Raising a lower bound a few operators at a time: the out-of-plane π electrons of the singlet C#C[SiH]

The singlet C₂H₂Si (SMILES C#C[SiH], with its heavy atoms numbered from the left). Bond lengths in Å: C1–C2 1.21. We keep 2 electrons in 3 localized RHF/def2-SVP orbitals, and freeze the other 26. Filled in the mean field: 1 = π(C1–C2). Empty: 2 = p(Si), 3 = π*(C1–C2).

Let a_p and b_p remove an up and a down electron from orbital p, and E_pq = a_p†a_q + b_p†b_q. Then H = Σ h_pq E_pq + ½ Σ (pq|rs) (E_pq E_rs − δ_qr E_ps) is defined by these rounded integrals, with h_pq = h_qp and (pq|rs) = (qp|rs) = (rs|pq). Any others are set to zero. That can drop small repulsion integrals, apart from their mean field, which we add to h. With that and the rounding, this H is only a model of the active space. Energies are in millihartree.
h11 = −870, h22 = −371, h33 = −505, h12 = 53, h13 = 14, h23 = 65
(11|11) = 453, (11|22) = 222, (11|33) = 471, (22|22) = 368, (22|33) = 213, (33|33) = 523
(12|12) = 20, (13|13) = 129, (23|23) = 8
(11|12) = −53, (11|13) = −14, (11|23) = 7, (22|12) = 29, (22|13) = −41, (22|23) = 9, (33|12) = −59, (33|13) = 11, (33|23) = 3
(12|13) = −4, (12|23) = −2, (13|23) = −28

E₀ is the lowest energy of this finite-basis H for N↑ = 1 up and N↓ = 1 down electrons. Write u_p = a_p†a_p and d_p = b_p†b_p for the occupations. ⟨H⟩ is linear in the moments, the expectation values of normal-ordered products, which make up the reduced density matrices (RDMs). As H is real, we can take the state to be real, so that a product and its adjoint have the same moment. We also average every state over exchanging up and down, so that ⟨d1⟩ = ⟨u1⟩ and so on. Minimizing ⟨H⟩ over all values of the moments that meet a chosen set of necessary conditions is a semidefinite program, and gives a lower bound (the variational 2-RDM method, or bootstrap).

The N-representability conditions that we impose are:
- Sum rules: ⟨(N↑ − 1)X⟩ = ⟨(N↓ − 1)X⟩ = 0, where X is 1, a_p†a_q or b_p†b_q.
- Products of occupations have the moments of some probability distribution over determinants. Any other moment has the box bounds ±0.5.
- The square O†O has ⟨O†O⟩ ≥ 0 for every real combination O of the operators in a chosen basis, so that their moment matrix ⟨A†B⟩ is positive semidefinite. It has a block for each way of changing N↑ and N↓, up to exchanging them: a†a (with b†b and 1), a†b, aa, ba, a†a†, a†b†, a and a†. Complete blocks give the P (pair), Q (hole pair) and G (particle–hole) conditions. With only two electrons, P alone would already be exact.

This H is small enough to diagonalize, so we do that first. To make a trial state, we take the main kets of the exact lowest state, and optimize and round their amplitudes. This trial state, which we don't normalize, gives an upper bound. In its kets, pq creates the singlet pair a_p†b_q† + a_q†b_p†, and pp creates a_p†b_p†.
ψ = 200|11⟩ − 32|33⟩ − 5|22⟩ + 5|23⟩ + 2|13⟩
Its energy is U ≈ −1308.542, and its correlation energy, counted from its first ket, is 22. The orbitals hold 1.95, 0.00 and 0.05 electrons. By the gap we mean U minus the lower bound, and by a gain or loss a rise or fall of the lower bound. We also solve with complete blocks beforehand, and use that bound and E₀ to judge our progress and decide when to stop.

We start with an empty basis. The bound is then −2173.

At each step we look for single operators or small groups that would rule out the current minimizer, and shortlist them, mainly by cheap estimates that use ψ. We try each candidate by solving again, and keep the one that raises the bound most per operator. Those that we show or work through are picked afterwards: the winner, and a sample that favours large gains and violations. Choices are made before rounding, and ties or very near ties are broken arbitrarily. Gains, losses and computed bounds follow from the rounded gaps, so a very small gain or loss shows as zero. Moments, matrix entries, weights and other diagnostics are each rounded from unrounded values, so they can disagree in the last digits, or show as zero when small. Numbers are computed in floating point unless they are called proved. Proved bounds are rounded outwards, and the windows between them come from the printed numbers, as do percentages. By the minimizer we mean the optimal moments, taken near their analytic centre if they aren't unique.

The dual solution is a certificate: it writes ⟨H⟩ as the bound plus nonnegative terms, such as weighted squares. A term's slack is its value in ψ, so the slacks add up to the gap and show where the bound, or ψ, falls short. In a tight certificate, an operator's square can therefore have a large weight only if the operator nearly annihilates ψ. A certificate's split into squares isn't unique, so squares that we quote in different places can come from different splits.

Step 1. The gap is 864. We try 22 candidates, and show 11.
(a) The minimizer has ⟨d2a1†a2⟩ = −0.5 (0.00 in ψ; coefficient 116 in ⟨H⟩, counting every term with this moment), ⟨u1d2⟩ = 0 and ⟨u2d2⟩ = 0. For O = b1a2 + b2a2,
⟨O†O⟩ = ⟨u1d2⟩ + ⟨u2d2⟩ + 2⟨d2a1†a2⟩ = 0.00 + 0.00 − 1.00 = −1.00, against less than 0.01 in ψ.
Adding b1a2 and b2a2 would constrain ⟨d2a1†a2⟩, whose box-bound term has slack 164. They gain 164.
(b) The minimizer has ⟨d3a2†a3⟩ = 0.5 (0.00 in ψ; coefficient 12 in ⟨H⟩), ⟨a2†a3⟩ = −0.5 (0.00 in ψ; coefficient 260 in ⟨H⟩), ⟨u2⟩ = 0, ⟨u3⟩ = 0, ⟨u2d3⟩ = 0 and ⟨u3d3⟩ = 0. For O = a3†b2 + a3†b3,
⟨O†O⟩ = [⟨u2⟩ − ⟨u2d3⟩] + [⟨u3⟩ − ⟨u3d3⟩] + 2[⟨a2†a3⟩ − ⟨d3a2†a3⟩] = 0.00 + 0.00 − 2.00 = −2.00, against less than 0.01 in ψ.
Adding a3†b2 and a3†b3 would constrain ⟨a2†a3⟩ and ⟨d3a2†a3⟩, whose box-bound terms have slack 138 + 3 = 141. They gain 16. The new minimizer satisfies this square mainly by moving ⟨d3a2†a3⟩ from 0.5 to −0.5.
(c) The minimizer has ⟨d2a1†a3⟩ = 0.5 (0.00 in ψ; coefficient −164 in ⟨H⟩), ⟨a1†b3†b2a3⟩ = 0.5 (0.00 in ψ; coefficient −112 in ⟨H⟩), ⟨u1u3⟩ = 0 and ⟨u2u3⟩ = 0. For O = a1†a3 − d2 − b2†b3,
⟨O†O⟩ = [⟨u3⟩ − ⟨u1u3⟩] + ⟨u2⟩ + [⟨u3⟩ − ⟨u2u3⟩] − 2⟨d2a1†a3⟩ − 2⟨a1†b3†b2a3⟩ + 2⟨a2†a3⟩ = 0.00 + 0.00 + 0.00 − 1.00 − 1.00 − 1.00 = −3.00, against 0.04 in ψ.
Adding a1†a3, d2 and b2†b3 would constrain ⟨a2†a3⟩, ⟨a1†b3†b2a3⟩ and ⟨d2a1†a3⟩, whose box-bound terms have slack 138 + 56 + 54 = 248. They gain 254.
Gains from other candidates: a1†a2 and d2 → 164; a3†a2 and u3 → 144; b1†b2 and b1†b3 → 144; a1†b2 and a2†b2 → 164; a1†b2, a3†b2 and a3†b3 → 126; a2†b2, a3†b2 and a3†b3 → 28; a1†a2† and a1†a3† → 144; a2 and a3 → 144.
We keep a1†a3, d2 and b2†b3. Since a1†a3 takes an electron from the nearly empty π*(C1–C2), it nearly annihilates ψ, and its square averages to only 0.026 there. The new certificate has a1†a3 in the square of a1†a3 − 0.35 b2†b3 − 0.33 d2, with weight 162, and its cross terms with a1†a3 supply all of the coefficient −112 of ⟨a1†b3†b2a3⟩ in ⟨H⟩.

In tables, O combines the new operators, and perhaps some already in the basis, so that its square has a negative average at the minimizer.

Step 2. The gap is 610. We try 23 candidates, and show 7.
Terms with most slack, taking at most one from each block: 328(0.5 + ⟨d2a1†a2⟩) has 164; 258(0.5 + ⟨a1†b3†b1a3⟩) has 129.
The off-diagonal moments that lower the minimizer's energy most, relative to ψ, are ⟨a1†b3†b1a3⟩ = −0.5 (0.00 in ψ; coefficient 258 in ⟨H⟩), ⟨d3a1†a2⟩ = 0.5 (0.00 in ψ; coefficient −236 in ⟨H⟩) and ⟨a1†b1†b3a3⟩ = −0.5 (−0.16 in ψ; coefficient 258 in ⟨H⟩).
The minimizer has ⟨d2a1†a2⟩ = −0.5 (0.00 in ψ; coefficient 116 in ⟨H⟩), ⟨u1d2⟩ = 0 and ⟨u2d2⟩ = 0. For O = b1a2 + b2a2,
⟨O†O⟩ = ⟨u1d2⟩ + ⟨u2d2⟩ + 2⟨d2a1†a2⟩ = 0.00 + 0.00 − 1.00 = −1.00, against less than 0.01 in ψ.
Adding b1a2 and b2a2 would constrain ⟨d2a1†a2⟩, whose box-bound term has slack 164. They gain 164.
Other candidates:
add | O | ⟨O†O⟩ | in ψ | gain
a1†a2 | a1†a2 + d2 | −1.0 | <0.01 | 168
u2 | u2 + b2†b3 | −1.0 | 0.03 | 4
a3†a2 | a3†a2 + d2 | −1.0 | <0.01 | 12
b3†b1 | a1†a3 + 0.4 b3†b1 | −0.24 | 0.057 | 106
a1†b2, a2†b2 | a1†b2 − a2†b2 | −1.0 | <0.01 | 164
a1†b3†, a3†b1† | a1†b3† + a3†b1† | −1.0 | <0.01 | 129
We keep a1†a2, which moves an electron from p(Si) to π(C1–C2). Since a1†a2 takes an electron from the nearly empty p(Si), it nearly annihilates ψ, and its square averages to only 0.0012 there. The new certificate has a1†a2 in the square of a1†a2 + 0.77 d2 + 0.23 a1†a3 − 0.019 b2†b3, with weight 214, and its cross terms with a1†a2 supply all of the coefficient −8 of ⟨a1†b3†b2a2⟩ in ⟨H⟩.

Step 3. The gap is 442. We try 22 candidates, and show 14.
(a) The minimizer has ⟨a1†b1†b3a2⟩ = 0.5 (0.02 in ψ; coefficient −16 in ⟨H⟩), ⟨u1⟩ = 1, ⟨u2⟩ = 0, ⟨u1u2⟩ = 0 and ⟨u1u3⟩ = 0. For O = a1†a2 − 0.4 b3†b1,
⟨O†O⟩ = [⟨u2⟩ − ⟨u1u2⟩] + 0.16[⟨u1⟩ − ⟨u1u3⟩] − 0.8⟨a1†b1†b3a2⟩ = 0.00 + 0.16 − 0.40 = −0.24, against 0.14 in ψ.
Adding b3†b1 would constrain ⟨a1†b1†b3a3⟩ and ⟨a1†b1†b3a2⟩, whose box-bound terms have slack 89 + 8 = 97. It gains 113.
(b) The minimizer has ⟨a1†b2†b1a3⟩ = 0.5 (0.00 in ψ; coefficient −16 in ⟨H⟩) and ⟨u3⟩ = 0. For O = a1†a2 − b1†b3,
⟨O†O⟩ = [⟨u2⟩ − ⟨u1u2⟩] + [⟨u3⟩ − ⟨u1u3⟩] − 2⟨a1†b2†b1a3⟩ = 0.00 + 0.00 − 1.00 = −1.00, against 0.03 in ψ.
Adding b1†b3 would constrain ⟨a1†b3†b1a3⟩ and ⟨a1†b2†b1a3⟩, whose box-bound terms have slack 129 + 8 = 137. It gains 137.
(c) The minimizer has ⟨a1†b2†b3a2⟩ = 0.5 (0.00 in ψ; coefficient −8 in ⟨H⟩) and ⟨u2u3⟩ = 0. For O = a1†a2 − b3†b2,
⟨O†O⟩ = [⟨u2⟩ − ⟨u1u2⟩] + [⟨u2⟩ − ⟨u2u3⟩] − 2⟨a1†b2†b3a2⟩ = 0.00 + 0.00 − 1.00 = −1.00, against less than 0.01 in ψ.
Adding b3†b2 would constrain ⟨a1†b2†b3a3⟩ and ⟨a1†b2†b3a2⟩, whose box-bound terms have slack 56 + 4 = 60. It gains 60.
Gains from other candidates: the constant → 0; a2†a1 → 4; u2 → 4; u3 → 8; u3, b1†b3 and b2†b1 → 231; d1 → 0; b2†b1 → 24; d3 → 62; a1†b1 and a3†b3 → 129; b3a1 and b1a3 → 129; a1†b3† and a3†b1† → 75.
We keep b1†b3, which moves an electron from π*(C1–C2) to π(C1–C2).

Step 4. The gap is 305. We try 22 candidates, and show 8.
Terms with most slack: 258(0.5 + ⟨a1†b1†b3a3⟩) has 89; 112(0.5 − ⟨a1†b2†b3a3⟩) has 56; 100(0.5 + ⟨d3a1†a3⟩) has 50.
Off the diagonal, the energy is lowered most by ⟨d3a1†a2⟩ = 0.5 (0.00 in ψ; coefficient −236 in ⟨H⟩), ⟨a1†b1†b3a3⟩ = −0.5 (−0.16 in ψ; coefficient 258 in ⟨H⟩) and ⟨a1†b2†b3a3⟩ = 0.5 (0.00 in ψ; coefficient −112 in ⟨H⟩).
The minimizer has ⟨a1†b1†b3a3⟩ = −0.5 (−0.16 in ψ; coefficient 258 in ⟨H⟩), ⟨u1⟩ = 1, ⟨u3⟩ = 0, ⟨u1d1⟩ = 1 and ⟨u3d3⟩ = 0. For O = a1†b1† + 0.4 a3†b3†,
⟨O†O⟩ = [1 − 2⟨u1⟩ + ⟨u1d1⟩] + 0.16[1 − 2⟨u3⟩ + ⟨u3d3⟩] + 0.8⟨a1†b1†b3a3⟩ = 0.00 + 0.16 − 0.40 = −0.24, against 0.058 in ψ.
Adding a1†b1† and a3†b3† would constrain ⟨a1†b1†b3a3⟩, whose box-bound term has slack 89. They gain 71.
Other candidates:
add | O | ⟨O†O⟩ | in ψ | gain
u2 | u2 + b2†b3 | −1.0 | 0.03 | 4
a3†a1 | b1†b3 + 0.4 a3†a1 | −0.24 | 0.057 | 158
a3†a2 | a3†a2 − b1†b3 | −1.0 | 0.03 | 67
b3†b1 | a1†a2 − 0.4 b3†b1 | −0.24 | 0.14 | 112
b3†b2 | a1†a2 − b3†b2 | −1.0 | <0.01 | 59
b1a1, b3a3 | b3a3 + 0.4 b1a1 | −0.24 | 0.056 | 97
b1a2, b3a3 | b1a2 − b3a3 | −1.0 | 0.02 | 55
We keep a3†a1, which moves an electron from π(C1–C2) to π*(C1–C2). To see why b1†b3 and a3†a1 go together, note that b1†b3|33⟩ = a3†a1|11⟩. These kets have amplitudes −32 and 200 in ψ, so they cancel in b1†b3 + 0.16 a3†a1. Its square averages to 0.00071 in ψ, against 0.026 for b1†b3 alone. The new certificate has a3†a1 in the square of b1†b3 − 0.43 b2†b3 − 0.35 d2 + 0.2 a3†a1 + …, with weight 636, and its cross terms with a3†a1 supply all of the coefficient 258 of ⟨a1†b1†b3a3⟩ in ⟨H⟩.

Step 5. The gap is 146.6. We try 22 candidates, and show 9.
Terms with most slack: 100(0.5 + ⟨d3a1†a3⟩) has 50; 40(0.5 + ⟨a1†b2†b1a2⟩) has 20; 40(0.5 + ⟨a1†b1†b2a2⟩) has 19.
Off the diagonal, the energy is lowered most by ⟨d3a1†a2⟩ = 0.5 (0.00 in ψ; coefficient −236 in ⟨H⟩), ⟨d3a1†a3⟩ = −0.5 (0.00 in ψ; coefficient 44 in ⟨H⟩) and ⟨a1†b2†b1a2⟩ = −0.5 (0.00 in ψ; coefficient 40 in ⟨H⟩).
The minimizer has ⟨d2a2†a3⟩ = −0.5 (0.00 in ψ; coefficient 36 in ⟨H⟩), ⟨u2⟩ = 0.00 and ⟨u2u3⟩ = 0. For O = a3†a2 + d2,
⟨O†O⟩ = [⟨u2⟩ − ⟨u2u3⟩] + ⟨u2⟩ + 2⟨d2a2†a3⟩ = 0.00 + 0.00 − 1.00 = −1.00, against less than 0.01 in ψ.
Adding a3†a2 would constrain ⟨a2†b2†b3a3⟩ and ⟨d2a2†a3⟩, whose box-bound terms have slack 8 + 4 = 12. It gains 13.2.
Other candidates:
add | O | ⟨O†O⟩ | in ψ | gain
a2†a3 | a2†a3 + d2 | −1.0 | 0.03 | 11.7
a2†a3, a3†a2, b3†b2 | b3†b2 + 0.7 a2†a3 + 0.7 a3†a2 | −1.4 | 0.02 | 26.8
u3 | u3 + b1†b3 | −0.93 | 0.048 | 54.0
d1 | a1†a2 + 0.7 b1†b3 + 0.4 d1 | −0.16 | 0.17 | 12.3
b2†b1 | a1†a2 − 0.9 a1†a3 + 0.7 b2†b1 | −0.82 | 0.44 | 21.9
d3 | a1†a2 − d3 | −1.0 | 0.03 | 61.1
a1†b3, a3†b3 | a1†b3 − a3†b3 | −1.0 | 0.02 | 48.5
b1a3, b3a3 | b1a3 + b3a3 | −1.0 | 0.02 | 48.7
We keep d3, which counts the down electrons in π*(C1–C2).

Step 6. The gap is 85.5. We try 22 candidates, and show 11.
Terms with most slack: 40(0.5 + ⟨a1†b2†b1a2⟩) has 20; 40(0.5 + ⟨a1†b1†b2a2⟩) has 19; 16(0.5 + ⟨a2†b2†b3a3⟩) has 8.
(a) The minimizer has ⟨a1†b1†b2a2⟩ = −0.5 (−0.02 in ψ; coefficient 40 in ⟨H⟩), ⟨u1⟩ = 0.96, ⟨u2⟩ = 0.00 and ⟨u1d2⟩ = 0. For O = a1†b2 − 0.4 a2†b1,
⟨O†O⟩ = [⟨u2⟩ − ⟨u1d2⟩] + 0.16[⟨u1⟩ − ⟨u1d2⟩] + 0.8⟨a1†b1†b2a2⟩ = 0.00 + 0.15 − 0.40 = −0.25, against 0.14 in ψ.
Adding a1†b2 and a2†b1 would constrain ⟨a1†b1†b2a2⟩, whose box-bound term has slack 19. They gain 15.8.
(b) The minimizer has ⟨a1†b2†b1a2⟩ = −0.5 (0.00 in ψ; coefficient 40 in ⟨H⟩) and ⟨u1u2⟩ = 0. For O = a1†a2 + b1†b2,
⟨O†O⟩ = 2[⟨u2⟩ − ⟨u1u2⟩] + 2⟨a1†b2†b1a2⟩ = 0.00 − 1.00 = −1.00, against less than 0.01 in ψ.
Adding b1†b2 would constrain ⟨a1†b2†b1a2⟩ and ⟨a1†b1†b3a2⟩, whose box-bound terms have slack 20 + 8 = 28. It gains 27.5.
Gains from other candidates: a2†a1 → 9.7; a2†a3 → 19.2; a2†a3, a3†a2 and b3†b2 → 33.7; a3†a2 → 20.6; b2†b1 → 22.1; a1†b1 and a2†b2 → 19.6; b1a1 and b2a2 → 19.1; b2a1 and b1a2 → 20.0; a1†b2† and a2†b1† → 18.4.
We keep b1†b2, which moves an electron from p(Si) to π(C1–C2).

Step 7. The gap is 58.0. We try 23 candidates, and show 8.
Off the diagonal, the energy is lowered most by ⟨a1†b1†b2a2⟩ = −0.5 (−0.02 in ψ; coefficient 40 in ⟨H⟩), ⟨d2a2†a3⟩ = −0.5 (0.00 in ψ; coefficient 36 in ⟨H⟩), ⟨a2†b2†b3a3⟩ = −0.5 (0.00 in ψ; coefficient 16 in ⟨H⟩) and ⟨a2†b3†b2a3⟩ = −0.5 (0.00 in ψ; coefficient 16 in ⟨H⟩).
The minimizer has ⟨d2a2†a3⟩ = −0.5 (0.00 in ψ; coefficient 36 in ⟨H⟩), ⟨u2⟩ = 0.00, ⟨u3⟩ = 0.04 and ⟨u2u3⟩ = 0. For O = u2 + b2†b3,
⟨O†O⟩ = ⟨u2⟩ + [⟨u3⟩ − ⟨u2u3⟩] + 2⟨d2a2†a3⟩ = 0.00 + 0.04 − 1.00 = −0.96, against 0.03 in ψ.
Adding u2 would constrain ⟨d2a2†a3⟩, whose box-bound term has slack 4. It gains 4.3.
Other candidates:
add | O | ⟨O†O⟩ | in ψ | gain
a2†a1 | b1†b2 + 0.4 a2†a1 | −0.24 | 0.14 | 20.3
a2†a3 | a2†a3 + d2 | −1.0 | 0.03 | 19.4
a3†a2 | a3†a2 − b1†b2 | −1.0 | <0.01 | 24.4
a2†b2, a3†b2, a3†b3 | a2†b2 − a3†b2 − a3†b3 | −3.0 | <0.01 | 19.9
b1a1, b2a2 | b2a2 + 0.4 b1a1 | −0.25 | 0.14 | 19.1
b3a2, b2a3, b3a3 | b3a2 + b2a3 − b3a3 | −3.0 | 0.04 | 16.0
a1†b1†, a2†b2† | a1†b1† + 0.4 a2†b2† | −0.24 | 0.17 | 11.3
We keep a3†a2, which moves an electron from p(Si) to π*(C1–C2).

Step 8. The gap is 33.6. We try 22 candidates, and show 7.
Terms with most slack: 40(0.5 + ⟨a1†b1†b2a2⟩) has 19; 16(0.5 + ⟨a2†b3†b2a3⟩) has 8.
Off the diagonal, the energy is lowered most by ⟨a1†b1†b2a2⟩ = −0.5 (−0.02 in ψ; coefficient 40 in ⟨H⟩), ⟨a1†a2⟩ = −0.07 (0.00 in ψ; coefficient 212 in ⟨H⟩), ⟨a1†b1†b3a3⟩ = −0.19 (−0.16 in ψ; coefficient 258 in ⟨H⟩) and ⟨a2†b3†b2a3⟩ = −0.5 (0.00 in ψ; coefficient 16 in ⟨H⟩).
The minimizer has ⟨a1†b2†b3a3⟩ = 0.013 (0.000 in ψ; coefficient −112 in ⟨H⟩), ⟨u3d3⟩ = 0 (0.025 in ψ) and ⟨u1d2⟩ = 0. For O = b1a2 − b3a3,
⟨O†O⟩ = ⟨u1d2⟩ + ⟨u3d3⟩ − 2⟨a1†b2†b3a3⟩ = 0.000 + 0.000 − 0.026 = −0.026, against 0.025 in ψ.
Adding b1a2 and b3a3 gains 0.4.
Other candidates:
add | O | ⟨O†O⟩ | in ψ | gain
a2†a1 | b1†b2 + 0.4 a2†a1 | −0.24 | 0.14 | 17.3
a2†a3 | a2†a3 + b2†b3 | −0.92 | 0.052 | 8.5
b2†b1 | a1†a2 + 0.4 b2†b1 | −0.24 | 0.14 | 16.0
a1†b2, a2†b1 | a1†b2 − 0.4 a2†b1 | −0.24 | 0.14 | 13.9
b1a1, b2a2 | b2a2 + 0.4 b1a1 | −0.25 | 0.14 | 19.1
a1†b1†, a2†b2† | a1†b1† + 0.4 a2†b2† | −0.23 | 0.17 | 10.6
We keep a2†a1, which moves an electron from π(C1–C2) to p(Si). The new certificate has a2†a1 in the square of b1†b2 + 0.76 d2 − 0.64 b1†b3 + 0.18 a2†a1 + …, with weight 113, and its cross terms with a2†a1 supply all of the coefficient 40 of ⟨a1†b1†b2a2⟩ in ⟨H⟩.

Step 9. The gap is 16.33. We try 22 candidates.
Terms with most slack: 16(0.5 + ⟨a2†b3†b2a3⟩) has 8.0; the square of b1†b3 − 0.42 b2†b3 − 0.33 d2 + 0.27 a1†a3 + … with weight 471 has 4.4.
As a check, we then solve for each operator not yet in block a†a, with these gains: the constant → 0.66; u1 → 0.72; u2 → 2.56; a2†a3 → 8.83; u3 → 0.80; d1 → 0.66; b2†b1 → 2.47; b3†b1 → 0.65; b3†b2 → 8.62.
The best of these is also the best of our candidates. We keep a2†a3, which moves an electron from π*(C1–C2) to p(Si).

If a square averages to −v at the minimizer, forcing it up to zero should raise the bound by about kv²/2, where k is its stiffness. A new operator often gains more than that, since it allows other squares too. One extra solve gives the stiffness of every square: 1/k = gᵀ(∇²Φ)⁻¹g, where g is the gradient of that average with respect to the independent moments, and Φ = −μ Σ log det is the interior-point solver's barrier, summed over the blocks and scalar inequalities, at the central path's point with μ = gap/200. These estimates can be a poor guide, so we leave them out at steps where box bounds account for much of the gap, and out of a step's table, or its set of worked examples, if that has an estimate far above the gap.

Step 10. The gap is 7.50. We try 23 candidates, and show 9.
Terms with most slack: the square of b1†b3 − 0.71 d2 − 0.5 b1†b2 − 0.37 a1†a2 + … with weight 206 has 3.1; 34⟨u3d3⟩ has 0.8.
add | lowest eigenvector of the enlarged matrix | eigenvalue −v | eigenvector's square in ψ | k | kv²/2 | gain
1 | 0.7 b1†b2 + 0.5 a1†a2 + 0.3 b1†b3 + 0.2 + … | −0.056 | 0.076 | 640 | 1.0 | 1.51
u2 | 0.7 u2 + 0.6 b1†b2 − 0.2 d3 + 0.2 a2†a1 + … | −0.055 | 0.041 | 1300 | 2.0 | 3.56
b2†b1 | 0.7 d2 + 0.6 a1†a2 + 0.2 b2†b1 + 0.2 b2†b3 + … | −0.050 | 0.044 | 1500 | 1.9 | 3.36
b3†b2 | 0.7 a3†a2 + 0.6 b3†b2 − 0.3 a1†a3 + 0.1 a3†a1 + … | −0.023 | 0.018 | 940 | 0.25 | 0.51
a1†b3, a3†b2 | 0.8 a3†b2 + 0.5 a1†b3 | −0.019 | 0.0080 | 17000 | 3.1 | 1.09
b1a1, b2a1 | b2a1 + 0.1 b1a1 | −0.018 | 0.019 | 8600 | 1.4 | 0.79
b1a1, b3a3 | b3a3 + 0.2 b1a1 | −0.031 | 0.0003 | 11000 | 5.3 | 2.04
b1a2, b2a2 | 0.7 b1a2 + 0.7 b2a2 | −0.025 | 0.0003 | 5800 | 1.8 | 2.94
b1a2, b3a3 | 0.7 b1a2 − 0.7 b3a3 | −0.029 | 0.012 | 8600 | 3.6 | 1.53
We keep u2, which counts the up electrons in p(Si). The new certificate has u2 in the square of b1†b2 + 0.52 u2 − 0.29 b1†b3 − 0.16 d3 + …, with weight 295, and its cross terms with u2 supply −90 of the coefficient −164 of ⟨d2a1†a3⟩ in ⟨H⟩.

Steps 11 to 13, showing only what we keep:
step | gap | add | O | ⟨O†O⟩ | in ψ | gain
11 | 3.94 | b1a1, b2a2, b3a3 | b3a3 + 0.5 b2a2 + 0.2 b1a1 | −0.050 | 0.0007 | 1.69
12 | 2.247 | b3a1, b1a3 | b3a1 + b1a3 − 0.4 b1a1 | −0.14 | 0.14 | 1.557
13 | 0.690 | b3a2 | b3a2 − 0.9 b3a1 | −0.0077 | 0.00025 | 0.440

With 18 operators added, the bound is −1308.792 and the gap is 0.250. We stop here, because little is left to gain in this way.

To judge what completing one block would gain, we can add up kv²/2 over the negative eigenvectors that it would have at the last minimizer:
block | lowest eigenvalue | Σ kv²/2 | gain
a†a | −0.0094 | 0.26 | 0.204
a†b | −0.0094 | 0.35 | 0.204
aa | 0 | 0 | 0.000
ba | −0.010 | 0.31 | 0.204
a†a† | 0.0007 | 0 | 0.000
a†b† | −0.00029 | 0.066 | 0.058
Completing every block, which gives all of P, Q and G, would leave a gap of 0.046. Adding the T1 and T2 conditions as well, ⟨O†O + OO†⟩ ≥ 0 for every cubic O, would leave 0.046.

To see which of the first 12 choices still matter, we take each out of the final basis in turn:
operators | gain when added | loss if removed now
a1†a3, d2, b2†b3 | 254 | 7.94
a1†a2 | 168 | 20.01
b1†b3 | 137 | 19.41
a3†a1 | 158 | 1.412
d3 | 61.1 | 0.037
b1†b2 | 27.5 | 20.71
a3†a2 | 24.4 | 4.56
a2†a1 | 17.3 | 0.475
a2†a3 | 8.83 | 8.02
u2 | 3.56 | 0.572
b1a1, b2a2, b3a3 | 1.69 | 3.69
b3a1, b1a3 | 1.557 | 1.916

For a proof in whole numbers, we take the conditions that we chose, and leave out operators or split blocks wherever that loses little. We then search for whole numbers near their sum-of-squares certificate for 20⟨H⟩, by lattice reduction and simulated annealing. Each Gram matrix Z below is given by its lower triangle. It is positive semidefinite, since in Gaussian elimination every pivot is positive, and so Σ Z_AB ⟨A†B⟩ ≥ 0.

b1†b3: 5864
b1†b2: 1765 4330
u2: −1062 3228 4279
a3†a2: −1104 −91 −721 2373
d2: −263 −253 281 −684 329
b2†b3: −10 274 607 −614 206 210
a2†a3: −188 640 909 −275 102 160 205
a3†a1: 908 187 −258 −149 −47 −16 −49 143
a1†a2: −160 400 555 −123 52 90 119 −38 103
d3: −22 −2 −149 287 −97 −82 −47 0 −22 43
a2†a1: −109 103 149 26 0 11 29 −20 18 0 7
Pivots: 5864, 3799, 774, 451, 66, 2.3, 2.7, 0.03, 18, 2.8, 0.007

b3a3: 10115
b3a2: −400 8251
b2a2: 774 55 6611
b1a3: 461 −932 −414 4767
b3a1: 510 −218 −396 2580 4661
b1a1: 1672 −238 297 −12 −17 287
Pivots: 10115, 8235, 6551, 4615, 3241, 0.04

Sum rules: (N↑ − 1)(−2794 a1†a2 − 2266 a1†a3 + 4370 a2†a3 − 4240 b1†b2 − 1062 b1†b3 + 560 b2†b3)
Subtract the averages of all these from 20⟨H⟩. For example, these coefficients of 20⟨H⟩ split as follows:
⟨a1†a3⟩: 1120 = 58 (a†a) + 1062 (sum rules)
⟨a2†a3⟩: 5200 = 5760 (a†a) − 560 (sum rules)
⟨d1a1†a3⟩: −1120 = −58 (ba) − 1062 (sum rules)
⟨a1†b1†b2a2⟩: 800 = 206 (a†a) + 594 (ba)
⟨a1†b1†b3a3⟩: 5160 = 1816 (a†a) + 3344 (ba)
The part of the remainder that has only occupations is −34950⟨u1⟩ − 26254⟨u2⟩ − 26522⟨u3⟩ + 12520⟨u1u2⟩ + 19687⟨u1u3⟩ + 8773⟨u1d1⟩ + 8880⟨u1d2⟩ + 9412⟨u1d3⟩ + 11182⟨u2u3⟩ + 187⟨u2d2⟩ + 567⟨u2d3⟩ + 345⟨u3d3⟩.
Its values on determinants, each averaged with its image under the exchange of up and down, are −26177 on u1d1, −26177 on u3d3, −26162 on u1d2, −26104.5 on u2d3, −26067 on u2d2 and −26030 on u1d3.
Every other moment cancels.
So E₀ ≥ −26177/20. The computed bound was −1308.792, so this shorter proof gives up 0.058.

With the trial state, we have proved −1308.850 ≤ E₀ ≤ −1308.541, a window of 0.309, or 1.4% of ψ's correlation energy. Our earlier diagonalization gave E₀ ≈ −1308.587, so the lower bound is off by 0.263 and the upper by 0.046.